The dipole moment μ_z of nitryl fluoride from energy bounds alone

Nitryl fluoride, O₂NF, is planar (yz), with N–F in that order along the twofold axis z. It has N–O = 1.18 Å, N–F = 1.46 Å and ∠ONF = 112°. Ĥ is the Coulomb Hamiltonian of 24 electrons (8 more are frozen) in 14 orbitals: 4a₁² 5a₁² 2b₂² 6a₁² 7a₁² 1b₁² 3b₂² 4b₂² 2b₁² 8a₁² 5b₂² 1a₂² of Hartree–Fock (RHF) in cc-pVDZ, and the lowest 2 of the 4 virtual combinations closest to the STO-3G space. Its rounded integrals define a finite-basis problem, not the continuum one. Energies are in mEh, with totals counted from E(RHF) = −303.430 Eh. The Fock levels are 4a₁ −1760 (39% on N), 5a₁ −1607 (65% on F), 2b₂ −1531 (64% on O), 6a₁ −972 (51% on O), 7a₁ −859 (58% on O), 1b₁ −837 (49% on N), 3b₂ −820 (76% on O), 4b₂ −709 (84% on F), 2b₁ −682 (81% on F), 8a₁ −581 (66% on O), 5b₂ −567 (93% on O), 1a₂ −534 (100% on O), 3b₁ 101 (51% on O) and 9a₁ 209 (47% on N). Percentages are uncertified weights of orbitals on sets of like atoms and, below, of vectors in excitations i → a of the RHF determinant (only the largest are listed).

ψ is the lowest of 861 ¹A₁ states (in C₂v), and A is the dipole moment μ_z, Σqz over all charges q, about the centre of nuclear charge (in D). Operators are projected on these states. Enclose ⟨A⟩ in ψ from the concavity of the lowest energy of Ĥ + λA, using a sharp floor under the second level and these trial states, found anew at each λ in fixed orbitals: Ritz vectors in the Hartree–Fock determinant's Krylov spaces. Bounds are rounded outwards. Widths are taken from the printed bounds; other table entries, intermediate steps and diagnostics use unrounded values.

As exceptions, the worked example's bounds on ⟨A⟩, its δ, each λ* and ratios quoted in the text come from the printed numbers. The Ritz bound U is rounded up, and Temple's L down.

Shell by shell, RHF gives 1.753 (frozen electrons) − 2×0.212 (4a₁) − 2×3.062 (5a₁) + 2×2.201 (2b₂) + 2×0.162 (6a₁) + 2×0.739 (7a₁) + 2×0.459 (1b₁) + 2×2.408 (3b₂) − 2×4.591 (4b₂) − 2×4.378 (2b₁) + 2×0.161 (8a₁) + 2×2.207 (5b₂) + 2×2.929 (1a₂) ≈ −0.20. A's spectrum lies between A₋ = −18.8 and A₊ = 27.4. With ψ as a trial state, the lowest ¹A₁ level of Ĥ + λ(A + 0.2) obeys E₀(λ) ≤ E₀(0) + λ(⟨A⟩ + 0.2). So ⟨A⟩ is enclosed by a Ritz bound U ≥ E₀(0) and Temple's L = E − σ²/(β − E) ≤ E₀(±λ), where E and σ are a trial state's mean energy and spread. β is the second level (at λ = 0, 58% 2b₁ → 3b₁) rounded down, and is proved by an untimed Cholesky factorization after lifting the lowest state. λ is in mEh per D.

Krylov 4 (4 functions) has U = −109.8. At λ = 20, L = −122.83 − 83.999²/(236 + 122.83) ≈ −142.5, so ⟨A⟩ ≥ −0.2 + (−142.5 + 109.8)/20 ≈ −1.9. At λ = −20, L = −119.46 − 60.138²/(166 + 119.46) ≈ −132.2, so ⟨A⟩ ≤ −0.2 + (−109.8 + 132.2)/20 ≈ 1.0.
λ | E | σ | β | L | ⟨A⟩
−100 | −376.0 | 201 | −285 | −819.6 | ≤ 6.9
−50 | −175.5 | 89.2 | 24 | −215.5 | ≤ 2.0
−20 | −119.5 | 60.1 | 166 | −132.2 | ≤ 1.0
−10 | −111.8 | 57.6 | 202 | −122.5 | ≤ 1.1
−5 | −110.1 | 58.2 | 216 | −120.6 | ≤ 2.0
0 | −109.8 | 60.4 | 228 | −120.7 | –
5 | −110.9 | 64.1 | 237 | −122.8 | ≥ −2.8
10 | −113.5 | 69.3 | 241 | −127.1 | ≥ −2.0
20 | −122.8 | 84.0 | 236 | −142.5 | ≥ −1.9
50 | −185.5 | 151 | 151 | −253.4 | ≥ −3.1
100 | −394.1 | 293 | −99 | −685.5 | ≥ −6.0

Summed over excited states, the uncertified curvature −E₀″(0) is χ = 2×1.25²/463 (26% 1b₁ → 3b₁) + 2×2.75²/549 (29% 8a₁ → 9a₁) + 2×2.58²/659 (48% 7a₁ → 9a₁) + 2×0.735²/785 (18% 8a₁² → 9a₁²) + … ≈ 0.0615. If the uncertainty δ = U − L(0) = 10.9 and χ stayed constant, ±λ would give a width of 2δ/λ + χλ, which is least, 2.3, at λ* = √(21.8/0.0615) ≈ 19. Of the actual 2.9, rounding aside, about 47% comes from the errors of L, 45% from curvature and the rest from the error of U. Upper bounds E cannot replace L: doing so at λ = ±1 would claim [−0.308, −0.251], and miss the true −0.326.

For each trial space, trying round λ in a range set by λ*, the excitation gap and A's spread, and with the width in units of 0.125, the distance from RHF's −0.201 to the uncertified true −0.326:
trial | dimension | ms each | δ | λ* | best λ tried | lower | upper | width
RHF | 1 | <0.1 | 670 | 150 | 50, −20 | A₋ | A₊ | 370
Krylov 2 | 2 | 0.6 | 110 | 60 | 50, −20 | −7 | 8 | 120
Krylov 4 | 4 | 1 | 11 | 19 | ±20 | −1.9 | 1.0 | 23
Krylov 6 | 6 | 2 | 1.4 | 6.7 | ±5 | −0.81 | 0.07 | 7.0
Krylov 8 | 8 | 3 | 0.17 | 2.4 | ±2 | −0.48 | −0.17 | 2.5
Krylov 12 | 12 | 4 | 0.0039 | 0.36 | ±0.5 | −0.350 | −0.302 | 0.38
Krylov 16 | 16 | 5 | 0.00014 | 0.067 | ±0.05 | −0.3306 | −0.3219 | 0.070

From Krylov 4 to Krylov 16, δ shrinks 79000-fold and the width 330-fold. The RHF value, −0.20083, is first excluded by Krylov 12, and Krylov 16 proves that correlation in this space lowers ⟨A⟩ by 0.1210 to 0.1298 D. ⟨A⟩ is negative, as Krylov 8 is the first to prove. Of the uncertified shift, −0.125, changes of occupation (chiefly 1b₁ −0.022, 8a₁ −0.039, 1a₂ −0.071, 3b₁ +0.107 and 9a₁ +0.084) supply −0.155. The other 0.030 is off-diagonal, A_pq times the density matrix, with its largest terms from 8a₁–9a₁ (2×2.80×(−0.0266) ≈ −0.15), 6a₁–8a₁ (2×3.34×0.0118 ≈ 0.079) and 7a₁–9a₁ (2×1.48×0.0224 ≈ 0.066).

Varying N–O, with new orbitals but λ kept near its best value above, Krylov 16 gives:
N–O | RHF value | β − U | δ | λ | lower | upper
1.00 Å | −1.39 | 469 | 1.2×10⁻⁵ | ±0.05 | −1.3643 | −1.3610
1.18 Å | −0.2 | 340 | 0.00014 | ±0.05 | −0.3306 | −0.3219
1.40 Å | 0.52 | 255 | 0.0016 | ±0.2 | 0.182 | 0.212
1.60 Å | 0.67 | 203 | 0.014 | ±0.5 | 0.098 | 0.187
1.90 Å | 0.41 | 145 | 0.020 | ±0.5 | 0.20 | 0.32

So ⟨A⟩ rises at each step up to 1.40 Å, and it has opposite signs at 1.18 Å and 1.40 Å.